A moment hierarchy for spins 1/2 on a polyhedron of 6 triangles, 6 quadrilaterals, 6 pentagons and 2 hexagons

All 24 sites have spin s = 1/2. H = Σ J Sᵢ·Sⱼ over 42 bonds:
J = 1 on the path 1–2–…–24, 1–6, 1–7, 2–9, 3–9, 4–11, 5–11, 7–12, 8–15, 8–17, 10–13, 10–15, 12–17, 13–18, 14–22, 14–23, 16–20, 16–21, 18–24, 19–24
It has 1.7×10⁷ states and 12 site symmetries. Enclose its ground-state energy E₀.

Bounds are rounded outwards (lower ones down, upper ones up). Gaps and percentages come from the printed bounds.

Luttinger–Tisza. As a matrix, J + diag(μ) ⪰ 0 for μ = 2 on {1…6,19…24}, 2.5 on {7,9,11,14,16,18} and 4 on {8,10,12,13,15,17}. Then H + ½Σ μSᵢ² is a sum of squares, and E₀ ≥ −½Σ μ s(s+1) = −½(12×2×0.75 + 6×2.5×0.75 + 6×4×0.75) ≥ −23.625. With s² instead, unentangled states have ⟨H⟩ ≥ −7.875.

Or split H into solvable pieces and their symmetry images, and add up the minima. S(A) sums the spins on the sites A:
  0.5 S₇·S(1,6,8,12) ≥ −0.5×(1/2)×(2 + 1) = −0.75 [6 images]
  0.5 S₈·S(7,9,15,17) ≥ −0.5×(1/2)×(2 + 1) = −0.75 [6 images]
  0.5 S₁·S(2,6,7) ≥ −0.5×(1/2)×(3/2 + 1) = −0.625 [12 images]
Pairs in several pieces get their full J: 2×0.5 = 1 on 1–2, 1–6, 1–7, 7–8, 8–15 (and pairs equivalent by symmetry). So E₀ ≥ −6×0.75 − 6×0.75 − 12×0.625 = −16.5. Luttinger–Tisza's optimum would make 0.5 S₈·S(7,9,15,17) ≈ −1.50, below its minimum.

Singlets on 1–6, 2–3, 4–5, 7–8, 9–10, 11–12, 13–14, 15–16, 17–18, 19–20, 21–22, 23–24 give E₀ ≤ −12×0.75 = −9.

Matrix-product states of spin 0 keeping 10, 30 and 100 multiplets (2 s) certify E₀ ≤ −12.523, −12.527 and −12.527. From below, minimize ⟨H⟩ over moments that obey ⟨O†O⟩ ≥ 0 for O in a growing span of operators, and two commutator conditions that any ground state meets. Quadratics are Sᵢ·Sⱼ, Sᵢ×Sⱼ and the symmetric traceless tensors SᵢᵃSⱼᵇ. Gaps are relative to the best trial energy, −12.527:
  the identity and the 24 spins, which is Luttinger–Tisza with the best μ (31 moments, <0.1 s): E₀ ≥ −23.625, gap 89%
  + quadratics on the 42 bonds (252 moments, 0.2 s): E₀ ≥ −13.712, gap 9.5%
  + quadratics on 120 pairs within distance 2 (1348 moments, 3 s): E₀ ≥ −13.386, gap 6.9%
  + ⟨[H, Sᵢ·Sⱼ×Sₖ]⟩ = 0 on connected sites (1348 moments, 3 s): E₀ ≥ −13.369, gap 6.7%
  + ⟨[O†, [H, O]]⟩ ≥ 0 on bonds (1348 moments, 4 s): E₀ ≥ −13.267, gap 5.9%
  + Sᵢ(Sⱼ·Sₖ) and Sᵢ·Sⱼ×Sₖ on connected sites (5413 moments, 61 s): E₀ ≥ −12.793, gap 2.1%
So −0.5331 ≤ E₀/24 ≤ −0.5219. Entanglement gains at least −7.875 + 12.527 = 4.652, and the enclosure's width, 0.266, is 5.7% of that.

The quadratics gain 10.239 in reaching −13.386. That bound falls to −13.462 (under 1% of the gain lost) without Sᵢ·Sⱼ, falls to −13.700 (3% of the gain lost) without Sᵢ×Sⱼ and falls to −13.430 (under 1% of the gain lost) without the tensors.

Uncertified mean ⟨Sᵢ·Sⱼ⟩ in the last relaxation (trial state in brackets), for 96 of the 276 pairs:
  distance 1: −0.490 (−0.531) on 6 pairs like 1–2, −0.339 (−0.371) on 6 pairs like 1–6, −0.114 (−0.047) on 12 pairs like 1–7, −0.384 (−0.398) on 12 pairs like 7–8, −0.306 (−0.294) on 6 pairs like 8–15
  distance 2: 0.166 (0.192) on 12 pairs like 1–3, 0.023 (−0.004) on 12 pairs like 1–8
  distance 3: −0.149 (−0.212) on 6 pairs like 1–4
  distance 4: 0.024 (−0.006) on 12 pairs like 1–14
  distance 5: −0.022 (−0.001) on 12 pairs like 1–19
The pieces' gap of 32% arises as the trial state's unrounded correlations give 0.5 S₇·S(1,6,8,12) ≈ −0.45 against −0.75, 0.5 S₈·S(7,9,15,17) ≈ −0.69 against −0.75 and 0.5 S₁·S(2,6,7) ≈ −0.47 against −0.625.

With ⟨H⟩ at most the trial energy, quadratics and commutators certify that in any ground state ⟨Sᵢ·Sⱼ⟩, averaged over the 12 pairs like 1–7, is in [−0.322, −0.012], out of [−0.75, 0.25]. Likewise S(S+1) ≤ 9.3, so the total spin is at most 2.